Ising model on the hyperoctagon lattice, with J₁, W and h

The infinite hyperoctagon lattice has sites (1,0,−1), (0,0,0), (−1,1,0), (0,−1,1), repeated with periods (2,2,2), (2,−2,2) and (−2,2,2), with metric R² = x² + y² + z². Each site has a spin σ = ±1, and H = Σ J σᵢσⱼ + Σ W σᵢσⱼσₖ − Σ h σᵢ, counting each pair once, with couplings labelled by symmetry class. W acts on every image of the triangle (1,0,−1), (0,0,0), (−1,1,0) (3 per site).

class | R² | example | pairs per site
1 | 2 | (0,0,0) to (−1,1,0) | 3/2

Bound the ground-state energy per site, E₀, for (J₁, W, h) = (6, −2, 1), (3, 1, 12) and (3, 1, 5).

With spatial averages M = ⟨σ⟩, C = ⟨σᵢσⱼ⟩ and T = ⟨σᵢσⱼσₖ⟩, the energy per site is E = (3/2)J₁C₁ + 3WT − hM. An inequality that holds in every state of a small cluster can be averaged over all the cluster's symmetry images. That makes it a linear constraint on these moments in any configuration, periodic or not. Below, a, b, c, … are the values on a cluster's sites, in order, and brackets give the classes of their pairs. Each step adds a constraint that the last optimum violates, and minimizes E again. The steps were picked from a wider search, with the final certificate known.

For (6, −2, 1), E = −M + 9C₁ − 6T. Term by term, E ≥ −16 at the moments (M, C₁, T) = (1, −1, 1).
On the pair a (0,0,0), b (−1,1,0) [in class 1], L₁ = ⟨(1−a)(1−b)⟩ = 1 − 2M + C₁ ≥ 0. It was −2 at the last optimum; now linear programming gives E ≥ −15 at (0, −1, 1).
On the triangle a (1,0,−1), b (0,0,0), c (−1,1,0), add these lines, whose means follow the arrows:
  −(a + c) → −2M
  ab + bc → 2C₁
  −2abc → −2T
Over 2³ states the least sum is −2, so L₂ = 1 − M + C₁ − T ≥ 0. It was −1; now E ≥ −14 at (−1, −1, 1).
On the sites of L₁, L₃ = ⟨(1+a)(1+b)⟩ = 1 + 2M + C₁ ≥ 0. It was −2; now E ≥ −9 at (0, −1, 0).
The certificate is E + 9 = 6L₂ + (5/2)L₃ + (1/2)(1 + C₁), in which no term is negative. From above, a search of periodic cells suggests σ = −1 only where 2x + y ≡ 0, 1 mod 4 (8-site cell). Per cell 12 of 12 pairs are antiparallel, which matches the optimum, so E₀ = −9.
Relative to the ordering energy (a uniformly random configuration’s energy minus this one’s), 9, the gap went 78%, 67%, 56%, 0, and dropping one constraint reopens it to 67% (L₂) or 56% (L₃). For general couplings the multipliers are −3W on L₂, (−3W − h)/2 on L₃ and (3J₁ + 9W + h)/2 on (1 + C₁). Varying h alone, the proof holds for 0 ≤ h ≤ 6.

For (3, 1, 12), E = −12M + (9/2)C₁ + 3T. With L₁ to L₃, E ≥ −21/2 at (1, 1, −1).
On the sites of L₂, add:
  −(a + c) → −2M
  −(ab + bc) → −2C₁
  2abc → 2T
Over 2³ states the least sum is −2, so L₄ = 1 − M − C₁ + T ≥ 0. It was −2; now E ≥ −17/2 at (1/3, −1/3, −1).
On the centred triangle a (1,0,−1), b (0,0,0), c (−1,1,0), d (0,−1,1), add:
  −b → −M
  abc + abd + bcd → 3T
Over 2⁴ states the least sum is −2, so L₅ = 2 − M + 3T ≥ 0. It was −4/3; now E ≥ −15/2 at (1/2, 0, −1/2).
The certificate is E + 15/2 = (21/4)L₁ + (3/4)L₄ + (3/4)L₅. Take σ = −1 only where x + z ≡ 3 mod 4 (4-site cell). Per cell 3 of 6 pairs are antiparallel, which matches the optimum, so E₀ = −15/2.
Relative to the ordering energy, 15/2, the gap went 40%, 13%, 0, and dropping one constraint reopens it to 93% (L₁), 13% (L₄) or 13% (L₅). As C₁ = (1/4)L₁ − (3/4)L₄ + (1/4)L₅, any configuration within ε of E₀ has −ε ≤ C₁ ≤ (1/3)ε.

For (3, 1, 5), E = −5M + (9/2)C₁ + 3T. With L₁ to L₅, E ≥ −13/2 at (0, −1, −2/3).
On the sites of L₂, add:
  a + c → 2M
  ab + bc → 2C₁
  2abc → 2T
Over 2³ states the least sum is −2, so L₆ = 1 + M + C₁ + T ≥ 0. It was −2/3; now E ≥ −11/2 at (1/5, −3/5, −3/5).
On a cluster of 16 sites, optimized weights (not listed), checked on all 2¹⁶ states, give L₇ = 47 + 17M + 29C₁ + 57T ≥ 0. It was −6/5; now E ≥ −87/16 at (3/16, −5/8, −9/16).
The certificate is E + 87/16 = (71/24)L₁ + (1/32)L₆ + (5/96)L₇. Take σ = −1 only at (0,0,−4), (3,1,−4), (1,−1,−2), (5,−1,−2), (2,2,−2), (5,3,−2), (−2,1,−1), (6,1,−1), (1,4,−1), (3,−3,0), (−8,0,0), (−4,0,0), (0,0,0), (3,1,0), (−1,5,0), (0,−5,1), (4,−1,1), (7,2,1), (−4,3,1), (0,3,1), (3,6,1), (0,7,1), (1,−1,2), (−6,2,2), (−2,2,2), (2,2,2), (2,−3,3), (−3,0,3), (5,0,3), (−2,5,3), (0,−4,4), (0,0,4), (3,1,4), (−1,−2,5), (−1,2,5), (2,−2,6), (2,2,6), (1,0,7), (1,0,11), with periods (4,4,4), (8,0,−8), (0,8,−8) (96-site cell). Per cell 117 of 144 pairs are antiparallel, and the moments are (3/16, −5/8, −79/144), so −87/16 ≤ E₀ ≤ −259/48. The gap, (1/32)·(1/72) + (5/96)·(19/24) = 1/24, comes from L₆ = 1/72 and L₇ = 19/24. The search did not close it.
Relative to the ordering energy, 259/48, the gap went 20%, 1.9%, 0.77%, and dropping one constraint widens it to 57% (L₁), 0.96% (L₆) or 1.9% (L₇). The simpler choice of σ = −1 only where 5x + 2y − z ≡ 0, 1, 8, 10 mod 12 (12-site cell) has moments (1/6, −2/3, −1/2), so the certificate's nonzero term is L₇ = 2, and it lies (5/96)·2 = 5/48 above the lower bound.

The searches whose results were kept took 2 s.